Seven quantum particles joined as a wheel with six spokes: bounds from springs

Seven distinguishable particles of mass 1, except that number 7 has mass 10, move in the three-dimensional continuum at zero total momentum. They are bonded along 12, 13, 14, 15, 16, 17, 23, 27, 34, 45, 56, 67, and H = Σpᵢ²/2mᵢ + Σ_bonds v(r), with ħ = 1. Bound the ground-state energy E for v = √r and v = r⁴.

Bounds are rounded outwards (lower ones down, upper ones up), and the constants in their formulas in the safe direction. Percentages come from the printed numbers.

If the kinetic energy is at least Σap², with each p conjugate to its bond, then E is at least the sum of the lowest levels e(a) of ap² + v. The naive split divides each particle's 1/2m equally among its bonds. Any springs kr²/2 on the bonds give a split that wastes nothing: if their ground state has ⟨r²⟩ = (3/2)D on a bond, then a = kD²/2 and p = Σₗ⟨rₗ·r⟩pₗ/⟨r²⟩ (optimized Hall–Post). In the tables D, a and e are rounded down in turn, and sums count each bond of a row. For k = 1 the normal modes' z = ω² solve (z − 2)(z − 4)(10z⁴ − 153z³ + 772z² − 1422z + 640) = 0, and are 0.653, 2, 2.99, 4, 4.73, 6.92, so Σω = ΣD ≈ 10.76.
bonds | naive a | D | a
12, 16 | 1/12 + 1/6 = 1/4 | 0.91743 | 0.42083
13, 15 | 1/12 + 1/6 = 1/4 | 0.91433 | 0.41799
14 | 1/12 + 1/6 = 1/4 | 0.91239 | 0.41622
17 | 1/12 + 1/60 = 1/10 | 0.59978 | 0.17986
23, 56 | 1/6 + 1/6 = 1/3 | 1.02750 | 0.52787
27, 67 | 1/6 + 1/60 = 11/60 | 0.73030 | 0.26666
34, 45 | 1/6 + 1/6 = 1/3 | 1.03361 | 0.53417

For v = √r, scaling gives e(a) ≥ 1.83339 a^(1/5). The best springs obey k ∝ 1/D^(3/4), solved by iteration (0.05 s) and rounded.
bond | naive e | e at k = 1 | tuned k | D | a | e
12 (×2) | 1.389 | 1.54197 | 0.69 | 1.08107 | 0.40320 | 1.52882
13 (×2) | 1.389 | 1.53988 | 0.67 | 1.12190 | 0.42165 | 1.54257
14 | 1.389 | 1.53857 | 0.67 | 1.12409 | 0.42329 | 1.54376
17 | 1.156 | 1.30089 | 1 | 0.65940 | 0.21740 | 1.35115
23 (×2) | 1.471 | 1.61346 | 0.61 | 1.27299 | 0.49425 | 1.59237
27 (×2) | 1.305 | 1.40749 | 0.84 | 0.82786 | 0.28784 | 1.42917
34 (×2) | 1.471 | 1.61730 | 0.6 | 1.30928 | 0.51426 | 1.60506
Summing over bonds gives E ≥ 16.595 (naive), 18.27966 (k = 1) and 18.29089 (tuned k). Parabolas α + 0.335 kr²/2 that touch v lie above it, so envelope theory gives Σα + (3/2)Σω ≤ 11.607 + 13.385 × √0.335, and E ≤ 19.355. A Gaussian with variances sD has ⟨H⟩ ≤ 3.3461/s + 15.046 s^(1/4), so E ≤ 18.373 at s = 0.911. Write it as exp(−ρ²/4s). Any function of this hyperradius ρ sees at most −0.74358∇² + 7.3819 √ρ in 18 dimensions, the operator that reproduces those terms, so E ≤ 18.356.
Thus 18.29089 ≤ E ≤ 18.356. Relative to the best upper bound, the three splits fall short by 9.6%, 0.42% and 0.35%, and the envelope misses by 5.4%. Tuning the springs closes 15% of the gap left at k = 1.

For v = r⁴, scaling gives e(a) ≥ 3.79967 a^(2/3). The best springs obey k ∝ D, solved by iteration (0.05 s) and rounded.
bond | naive e | e at k = 1 | tuned k | D | a | e
12 (×2) | 1.507 | 2.1337 | 0.92 | 0.97462 | 0.43694 | 2.1878
13 (×2) | 1.507 | 2.1241 | 0.9 | 0.95328 | 0.40893 | 2.0933
14 | 1.507 | 2.1181 | 0.9 | 0.94984 | 0.40598 | 2.0832
17 | 0.818 | 1.2106 | 0.65 | 0.67933 | 0.14998 | 1.0725
23 (×2) | 1.826 | 2.4817 | 1 | 1.05427 | 0.55574 | 2.5683
27 (×2) | 1.226 | 1.5741 | 0.77 | 0.80568 | 0.24991 | 1.5075
34 (×2) | 1.826 | 2.5014 | 1 | 1.05029 | 0.55155 | 2.5554
Summing over bonds gives E ≥ 18.109 (naive), 24.9587 (k = 1) and 24.9803 (tuned k). Parabolas α + 3.42 kr²/2 that touch v lie below it, so envelope theory gives Σα + (3/2)Σω ≥ −7.114 + 15.383 × √3.42, and E ≥ 21.334. A Gaussian with variances sD has ⟨H⟩ ≤ 3.8459/s + 162.13 s², so E ≤ 25.297 at s = 0.228. Functions of its hyperradius see at most −0.85465∇² + 0.45037 ρ⁴ in 18 dimensions, so E ≤ 25.214.
Thus 24.9803 ≤ E ≤ 25.214. Relative to the best upper bound, the three splits fall short by 28%, 1.0% and 0.93%, and the envelope misses by 15%. Tuning the springs closes 8% of the gap left at k = 1.